Thermal correlation of the spin-½ Heisenberg antiferromagnet on the square lattice at T = 6

The infinite square lattice has a site at each integer (x,y). Bonds join sites that differ by (1,0) or (0,1). Each site has Pauli matrices σ = (X, Y, Z), and H is the sum of σᵢ·σⱼ over bonds. Bound ⟨Z₁Z₂⟩, where spin 1 is on the site at (0,0) and spin 2 is on the site at (1,0), in any equilibrium state at temperature T = 6 that has all of H's symmetries.

Bounds are rounded outwards (lower ones down, upper ones up), unless marked "about". Gaps come from the printed numbers.

In equilibrium no local operator a can lower the free energy, which gives the energy–entropy balance ⟨a†[H,a]⟩/T ≥ ⟨a†a⟩ ln(⟨a†a⟩/⟨aa†⟩). The right side is convex, and so at least its tangent (1 + t)⟨a†a⟩ − c⟨aa†⟩ whenever c ≥ eᵗ.

Number the nearby sites 3 = (−1,0), 4 = (0,1), 5 = (0,−1), 6 = (2,0), 7 = (1,1), 8 = (1,−1). Then [H, Z₁] = −2iY₁X₂ − 2iY₁X₃ + 2iX₁Y₂ + 2iX₁Y₃ − 2iY₁X₄ − 2iY₁X₅ + 2iX₁Y₄ + 2iX₁Y₅, and so on. Symmetry, with complex conjugation, reduces the averages needed below to m₁ = ⟨Z₁Z₂⟩, m₂ = ⟨Z₂Z₃⟩ and m₃ = ⟨Z₂Z₄⟩. Each inequality is scaled to whole numbers.

For a lower bound:
a = X₂ − X₁ − iY₁Z₂ + iZ₁Y₂ has ⟨a†a⟩ = 4 − 12m₁, ⟨aa†⟩ = 4 + 4m₁ and ⟨a†[H,a]⟩ = 16 − 120m₁ + 24m₂ + 48m₃, and with t = 3/2, c = 9/2 gives 8 + 21m₁ + 3m₂ + 6m₃ ≥ 0.
The positive operator (1 − X₂X₄)(1 − Y₂Y₄) gives 1 − 3m₃ ≥ 0.
The positive operator (1 − X₂X₃)(1 − Y₂Y₃) gives 1 − 3m₂ ≥ 0.
Added with weights 1, 2, 1, these make 11 + 21m₁ ≥ 0. So m₁ ≥ −11/21, about −0.524.

For an upper bound:
a = X₁X₂ + Y₁Y₂ + Z₁Z₂ has ⟨a†a⟩ = 3 − 6m₁, ⟨aa†⟩ = 3 − 6m₁ and ⟨a†[H,a]⟩ = −72m₁ + 24m₂ + 48m₃, and with t = 0, c = 1 gives −3m₁ + m₂ + 2m₃ ≥ 0.
a = X₂ − X₁ + iY₁Z₂ − iZ₁Y₂ has ⟨a†a⟩ = 4 + 4m₁, ⟨aa†⟩ = 4 − 12m₁ and ⟨a†[H,a]⟩ = −16 − 88m₁ − 8m₂ − 16m₃, and with t = −1/4, c = 11/14 gives −53 − 569m₁ − 28m₂ − 56m₃ ≥ 0.
Added with weights 26, 1, these make −53 − 647m₁ − 2m₂ − 4m₃ ≥ 0. As no m exceeds 1 in size, m₁ ≤ −47/647, about −0.073.

Imposing this for every a on k connected sites, at 12 equally spaced t up to ±1.375, with stationarity and positive density matrices on k + 1 sites, is a semidefinite program. Gaps are relative to the size of a 14-site cluster's uncertified −0.18.
k | shapes of k sites | unknown averages | m₁ ≥ | m₁ ≤ | gap | time
1 | 1 | 1 | −1.000 | 0.003 | 557% | 0.1 s
2 | 1 | 3 | −0.522 | −0.081 | 245% | 0.1 s
3 | 2 | 23 | −0.412 | −0.093 | 177% | 0.8 s

At k = 3, the range is [−0.556, 0.334] without the balance inequalities, [−0.556, −0.093] with only the negative t, [−0.412, −0.078] with only the positive t, and [−0.463, −0.091] with four t up to ±1.125. Leaving out stationarity changes neither end by as much as 0.001. At other temperatures, with the t spaced to suit, it is [−0.055, −0.036] at T = 24, [−0.150, −0.062] at T = 12, [−0.556, −0.121] at T = 3 and [−0.556, −0.139] at T = 3/2.